The dipole moment μ_z of quinoxaline from density matrices under an energy cap

Quinoxaline, C₈H₆N₂, has the SMILES c1ccc2nccnc2c1, whose order numbers its heavy atoms. It is held planar, with these (y, z) in Å and their images under y → −y: C1 (−0.71, −2.23), C3 (1.41, −1.04), C4 (0.72, 0.20), N5 (1.42, 1.37), C6 (0.71, 2.47). Hydrogens lie on the outer bisectors, with C–H = 1.09 Å. Ĥ is the Coulomb Hamiltonian of 8 of its 10 valence π electrons (60 electrons in all are frozen) in 8 orbitals: π₂² π₃² π₄² π₅² of Hartree–Fock (RHF) in 6-31G, and the lowest 4 of the 5 virtual π combinations closest to the STO-3G space. Its rounded integrals define a finite-basis problem, not the continuum one. Energies are in mEh, with totals counted from E(RHF) = −415.158 Eh. The Fock levels are π₂ −479 (20% each on C1 and C2), π₃ −459 (28% each on N5 and N8), π₄ −341 (19% each on C4 and C9), π₅ −325 (28% each on C10 and C3), π₆ 125 (22% each on N5 and N8), π₇ 180 (21% each on C4 and C9), π₈ 254 (23% each on C10 and C3) and π₉ 343 (19% each on C6 and C7). Percentages are uncertified weights of orbitals on atoms and, below, of vectors in excitations i → a of the RHF determinant (only the largest are listed).

ψ is the lowest of 900 ¹A₁ states (in C₂v), and A is the dipole moment μ_z, Σqz over all charges q, about the centre of nuclear charge (in D). Operators are projected on these states. Enclose ⟨A⟩ in ψ by semidefinite programs over the 580 elements of the one- and two-electron density matrices, given the electron number N, the spin S and an upper bound U on the energy. Bounds are rounded outwards. Widths are taken from the printed bounds; other table entries, intermediate steps and diagnostics use unrounded values.

The one-electron matrix of A has the rounded eigenvalues −10.1, −9.5, −4.5, −2.9, 3.5, 5, 9.7, 11, and the frozen electrons add −7.5. Filling the unrounded ones from either end with 4 pairs gives A₋ = −62 ≤ A ≤ A₊ = 51. Shell by shell, RHF gives −7.478 (frozen electrons) + 2×2.973 (π₂) − 2×4.136 (π₃) + 2×0.674 (π₄) + 2×3.962 (π₅) ≈ −0.53. Every state has ⟨O†O⟩ ≥ 0 for O ~ aa (D), a†a† (Q) and a†a (G), and ⟨O†O + OO†⟩ ≥ 0 for aaa (T1) and a†aa (T2). For O ~ a†a that keep its spin and spatial symmetry, the eigenstate ψ also obeys 12 Brillouin equations ⟨[Ĥ, O]⟩ = 0 (B) and, being the lowest, stability, ⟨[O†, [Ĥ, O]]⟩ ≥ 0 (St). So ⟨A⟩ lies between the extremes of A over all density matrices that pass these tests and have ⟨Ĥ⟩ ≤ U; no gap is needed. With U = −81.60, from full CI, verified dual solutions give these intervals, whose widths are in units of 0.199, the distance from RHF's −0.531 to the uncertified true −0.730:
conditions | largest block | seconds | energy ≥ | ⟨A⟩ | width
D and occupations ≤ 2 | 20 | 0.45 | −1834 | [−46, 42] | 440
DQ | 20 | 0.58 | −622 | [−18, 11] | 150
DQG | 32 | 1.5 | −98 | [−4.5, 2.6] | 36
DQG + B | 32 | 1.3 | −98 | [−2.5, 0.4] | 15
DQG + T1 + T2 | 256 | 64 | −82.36 | [−1.5, 0.0] | 7.5
DQG + T1 + T2 + B | 256 | 63 | −82.36 | [−0.93, −0.56] | 1.9

B removes 59% of the DQG width. It cannot raise the energy bound, since the relaxed set is closed under orbital rotations. T1 and T2 take the distance from that bound to U from 16.4 to 0.76, for which a square-root law predicts a width of 7.1×√(0.76/16.4) ≈ 1.5; it is 1.5. Keeping occupations between 0 and 2, DQG + B gives [−3.4, 1.0] without D, [−3.2, 0.9] without Q and [−15, 8] without G.

On states of this N and S, with the squares O†O sorted by O's spin, the DQG certificates read, with rounded multipliers, A + 4.5 ⪰ 0.110(U − Ĥ) + squares, whose mean in ψ includes 49% from singlet G, 22% from triplet G and 13% from singlet D; and 2.6 − A ⪰ 0.106(U − Ĥ) + squares, whose mean in ψ includes 51% from singlet G, 19% from triplet G and 13% from singlet Q. DQG's extreme one-electron density matrices (uncertified) differ most in:
element | of A | at the minimum | in ψ | at the maximum
π₄–π₆ | 5 | −0.201 | −0.012 | 0.170
π₅–π₇ | 4.5 | −0.145 | 0.006 | 0.127
π₃–π₇ | 1.3 | −0.001 | 0.004 | 0.038
π₃–π₉ | 1 | −0.010 | 0.007 | 0.017
The minimum has |⟨[Ĥ, O]⟩| = 170 for the rotation of π₄ into π₆, and a violated doublet T2 condition, led by a†(π₅) a(π₂) a(π₆). The maximum has |⟨[Ĥ, O]⟩| = 170 for the rotation of π₄ into π₆, and a violated doublet T2 condition, led by a†(π₅) a(π₂) a(π₆).

Looser caps give these intervals, beside the extremes over genuine states under the same cap:
cap U | all ¹A₁ states (uncertified) | DQG | DQG + B | DQG + B + St
none | – | [−62, 51] | [−60, 50] | [−31, 22]
0 (RHF) | [−9, 7] | [−10, 8] | [−5.7, 2.9] | [−5.7, 2.9]
−75.3 (CISD) | [−2.8, 1.4] | [−5.1, 3.2] | [−2.8, 0.7] | [−2.8, 0.7]
−81.60 (full CI) | [−0.82, −0.64] | [−4.5, 2.6] | [−2.5, 0.4] | [−2.5, 0.4]

Under the RHF and CISD caps, DQG + B gives a narrower interval than perfect knowledge of which density matrices belong to states would. With no cap, B and St leave 47% of DQG's interval, and B alone 97%. The RHF value, −0.531, is first excluded by DQG + T1 + T2 + B, and that proves that correlation in this space lowers ⟨A⟩ by 0.02 to 0.40 D. ⟨A⟩ is negative, as DQG + T1 + T2 + B is the first to prove.